An electron in an orthorhombic nanocrystal with 16 facets

In nm, the crystal is cut out by y ≤ 5, z ≤ 3, y + z ≤ 6 and x + y + z ≤ 7, with their images under all sign changes. Bound the lowest eigenvalue λ of the continuum −∇² with hard walls, and the confinement energy 38.1λ/m meV for an effective mass of m = 0.067 electron masses.

Bounds are rounded outwards (lower ones down, upper ones up). Gaps, percentages and energies in meV come from the printed bounds.

facet | copies | corners | area | distance from (0, 0, 0) | copies×area/distance
y = 5 | 2 | (−1, 5, −1), (−2, 5, 0), (−1, 5, 1), (1, 5, 1), (2, 5, 0), (1, 5, −1) | 6 | 5 | 12/5
z = 3 | 2 | (−1, −3, 3), (1, −3, 3), (4, 0, 3), (1, 3, 3), (−1, 3, 3), (−4, 0, 3) | 30 | 3 | 20
y + z = 6 | 4 | (−1, 5, 1), (−1, 3, 3), (1, 3, 3), (1, 5, 1) | 4√2 | 3√2 | 16/3
x + y + z = 7 | 8 | (7, 0, 0), (2, 5, 0), (1, 5, 1), (1, 3, 3), (4, 0, 3) | 13√3 | 7√3/3 | 312/7

The volume is 20 + 60 + 32 + 728/3 = 1064/3, and a ball of that volume has a lower level (Faber–Krahn), so λ ≥ 0.5118. A trial state that is constant on scaled copies of the surface gives λ ≤ π²Σ(area/distance)/(3×volume) ≈ π²×72.305/(3×354.67), at most 0.6707.

The section at height z or −z has the area S = 90 − 20z for 0 ≤ z ≤ 1 and 96 − 28z + 2z² for 1 ≤ z ≤ 3. By Faber–Krahn in the plane it costs at least V = (2.4048255…)²π/S, so the lowest level of −f″ + Vf is a lower bound. With each slab's least V, integrate −f″ + Vf = 0.527f downwards from f(3) = 0:

down to z | largest S | V ≥ | −f′/f
2.8 | 33.28 | 0.545 | 5.00
2.6 | 36.72 | 0.494 | 2.50
2.4 | 40.32 | 0.450 | 1.65
2.2 | 44.08 | 0.412 | 1.23
2 | 48.00 | 0.378 | 0.960
1.8 | 52.08 | 0.348 | 0.775
1.6 | 56.32 | 0.322 | 0.635
1.4 | 60.72 | 0.299 | 0.523
1.2 | 65.28 | 0.278 | 0.428
1 | 70.00 | 0.259 | 0.344
0.8 | 74.00 | 0.245 | 0.269
0.6 | 78.00 | 0.232 | 0.199
0.4 | 82.00 | 0.221 | 0.132
0.2 | 86.00 | 0.211 | 0.067
0 | 90.00 | 0.201 | 0.0017

With no node and f still growing at the middle, λ ≥ 0.527. Among states even under x → −x, y → −y and z → −z, Liu's Crouzeix–Raviart bound (9684 faces) puts the first two levels above 0.551 and 1.3. Given the second, Lehmann–Goerisch turns each Ritz upper bound into a lower one, here with polynomials on 72 tetrahedra:

degree | functions | lower | upper | gap/upper | time
2 | 98 | 0.574 | 0.590 | 2.7% | 20 ms
3 | 327 | 0.58046 | 0.58096 | 0.086% | 50 ms
4 | 772 | 0.58065 | 0.58076 | 0.019% | 0.1 s
6 | 2598 | 0.580702 | 0.580718 | 0.0028% | 0.6 s

With 0.580702 ≤ λ ≤ 0.580718, the energy is 330.220 to 330.230 meV, of which Faber–Krahn proves 88% and the slices 91%. The lowest level that is odd under x → −x lies in [1.01485, 1.01504], by the same method, so it is 246.87 to 246.99 meV higher. The lowest level that is odd under y → −y lies in [1.04562, 1.04604], by the same method, so it is 264.36 to 264.62 meV higher. The lowest level that is odd under z → −z lies in [1.47246, 1.47313], by the same method, so it is 507.09 to 507.49 meV higher.